Testing a trial state with one node for a quadratic-plus-cubic potential on the half-line

(a) A particle on the half-line x > 0, with ψ(0) = 0, has H = −d²/dx² + V with V = x³/4 + x²/2 (ħ²/2m = 1). E₀ < E₁ < … are its levels. Writing ψ = xf(x) makes f a radial function in 3 dimensions, with ∇²f = f″ + 2f′/x and weight x². The state f = (x − 3/4)φ with φ = e^(−3x/2) has as many nodes as the eigenfunction of E₁, and mean energy C. Prove or refute the claim E₁ ≤ C.
(b) As in (a), with V = 9x³ + x²/2, f = (x − 5/12)φ and φ = e^(−3x).

Bounds are rounded outwards (lower ones down, upper ones up), and C is rounded towards E₁. Gaps and percentages come from the rounded numbers as printed.

(a) The variational principle covers the trial state only if it is orthogonal to the exact lowest state. Here f′/φ = 17/8 − 3x/2. Averaging over the normalized φ², ⟨xⁿ⁺¹⟩/⟨xⁿ⟩ = (n + 3)/3, so ⟨x⟩ = 1, ⟨x²⟩ = 4/3, ⟨x³⟩ = 20/9, ⟨x⁴⟩ = 40/9 and ⟨x⁵⟩ = 280/27. Then
  norm = ⟨x² − 3x/2 + 9/16⟩ = 4/3 − 3/2 + 9/16 = 19/48
  kinetic = ⟨9x²/4 − 51x/8 + 289/64⟩ = 3 − 51/8 + 289/64 = 73/64
  potential = ⟨x⁵/4 + x⁴/8 − 39x³/64 + 9x²/32⟩ = 70/27 + 5/9 − 65/48 + 3/8 = 937/432
so C = (73/64 + 937/432)/(19/48) = 301/36 > 8.36.

The harmonic potential V₀ = 121x²/100 has levels eₙ = (11/10)(4n + 3). Since
  V − V₀ + 7/8 = x³/4 − 71x²/100 + 7/8 = (1/4)x(x − 2)² + (2/7)(x − 7/4)² + 3x²/700 ≥ 0
min–max gives E₁ ≥ 77/10 − 7/8 = 273/40.

A second Ritz value is always an upper bound. Take φ = x² e^(−3x) and the orthogonal χ = (x − 7/6)φ. Matrix elements are taken as (g, Hh) = ∫(g′h′ + Vgh). Averaging over the normalized φ², ⟨xⁿ⁺¹⟩/⟨xⁿ⟩ = (n + 7)/6, so ⟨1/x²⟩ = 6/5, ⟨1/x⟩ = 1, ⟨x⟩ = 7/6, ⟨x²⟩ = 14/9, ⟨x³⟩ = 7/3, ⟨x⁴⟩ = 35/9 and ⟨x⁵⟩ = 385/54. Then
  (φ, Hφ) = ⟨x³/4 + x²/2 + 9 − 12/x + 4/x²⟩ = 7/12 + 7/9 + 9 − 12 + 24/5 = 569/180
  (φ, Hχ) = ⟨x⁴/4 + 5x³/24 − 7x²/12 + 9x − 51/2 + 20/x − 14/(3x²)⟩ = 35/36 + 35/72 − 49/54 + 21/2 − 51/2 + 20 − 28/5 = −53/1080
  (χ, Hχ) = ⟨x⁵/4 − x⁴/12 − 119x³/144 + 697x²/72 − 39x + 225/4 − 91/(3x) + 49/(9x²)⟩ = 385/216 − 35/108 − 833/432 + 4879/324 − 91/2 + 225/4 − 91/3 + 98/15 = 9971/6480
  ‖χ‖² = ⟨x² − 7x/3 + 49/36⟩ = 14/9 − 49/18 + 49/36 = 7/36
The Ritz values solve (E − 569/180)(E − 9971/1260) = 2809/226800, so E₀ ≤ 6977/1260 − √((499/210)² + 2809/226800) < 3.16 and E₁ ≤ 6977/1260 + √((499/210)² + 2809/226800) < 7.92. That is less than C, so the claim is true here.

So 6.82 ≤ E₁ ≤ 7.92, a gap of 25% of the spacing E₁ − E₀ (4.34). Numerically (uncertified) E₁ ≈ 7.153. On the same scale the lower bound misses it by 7.7%, and the upper by 18%.

(b) Here f′/φ = 9/4 − 3x. Averaging over the normalized φ², ⟨xⁿ⁺¹⟩/⟨xⁿ⟩ = (n + 3)/6, so ⟨x⟩ = 1/2, ⟨x²⟩ = 1/3, ⟨x³⟩ = 5/18, ⟨x⁴⟩ = 5/18 and ⟨x⁵⟩ = 35/108. Then
  norm = ⟨x² − 5x/6 + 25/144⟩ = 1/3 − 5/12 + 25/144 = 13/144
  kinetic = ⟨9x² − 27x/2 + 81/16⟩ = 3 − 27/4 + 81/16 = 21/16
  potential = ⟨9x⁵ − 7x⁴ + 55x³/48 + 25x²/288⟩ = 35/12 − 35/18 + 275/864 + 25/864 = 95/72
so C = (21/16 + 95/72)/(13/144) = 379/13 > 29.1.

The harmonic potential V₀ = 49x²/4 has levels eₙ = (7/2)(4n + 3). Since
  V − V₀ + 49/16 = 9x³ − 47x²/4 + 49/16 = (x − 7/8)²(9x + 4) + 7x/64 ≥ 0
min–max gives E₁ ≥ 49/2 − 49/16 = 343/16.

Take φ = x² e^(−5x) and the orthogonal χ = (x − 7/10)φ. Averaging over the normalized φ², ⟨xⁿ⁺¹⟩/⟨xⁿ⟩ = (n + 7)/10, so ⟨1/x²⟩ = 10/3, ⟨1/x⟩ = 5/3, ⟨x⟩ = 7/10, ⟨x²⟩ = 14/25, ⟨x³⟩ = 63/125, ⟨x⁴⟩ = 63/125 and ⟨x⁵⟩ = 693/1250. Then
  (φ, Hφ) = ⟨9x³ + x²/2 + 25 − 20/x + 4/x²⟩ = 567/125 + 7/25 + 25 − 100/3 + 40/3 = 1227/125
  (φ, Hχ) = ⟨9x⁴ − 29x³/5 − 7x²/20 + 25x − 85/2 + 20/x − 14/(5x²)⟩ = 567/125 − 1827/625 − 49/250 + 35/2 − 85/2 + 100/3 − 28/3 = 521/1250
  (χ, Hχ) = ⟨9x⁵ − 121x⁴/10 + 371x³/100 + 5049x²/200 − 65x + 225/4 − 91/(5x) + 49/(25x²)⟩ = 6237/1250 − 7623/1250 + 23373/12500 + 35343/2500 − 91/2 + 225/4 − 91/3 + 98/15 = 23103/12500
  ‖χ‖² = ⟨x² − 7x/5 + 49/100⟩ = 14/25 − 49/50 + 49/100 = 7/100
The Ritz values solve (E − 1227/125)(E − 23103/875) = 271441/109375, so E₀ ≤ 15846/875 − √((7257/875)² + 271441/109375) < 9.7 and E₁ ≤ 15846/875 + √((7257/875)² + 271441/109375) < 26.6. That is less than C, so the claim is true here.

So 21.4 ≤ E₁ ≤ 26.6, a gap of 35% of the spacing E₁ − E₀ (14.8). Numerically (uncertified) E₁ ≈ 23.37. On the same scale the lower bound misses it by 13%, and the upper by 22%.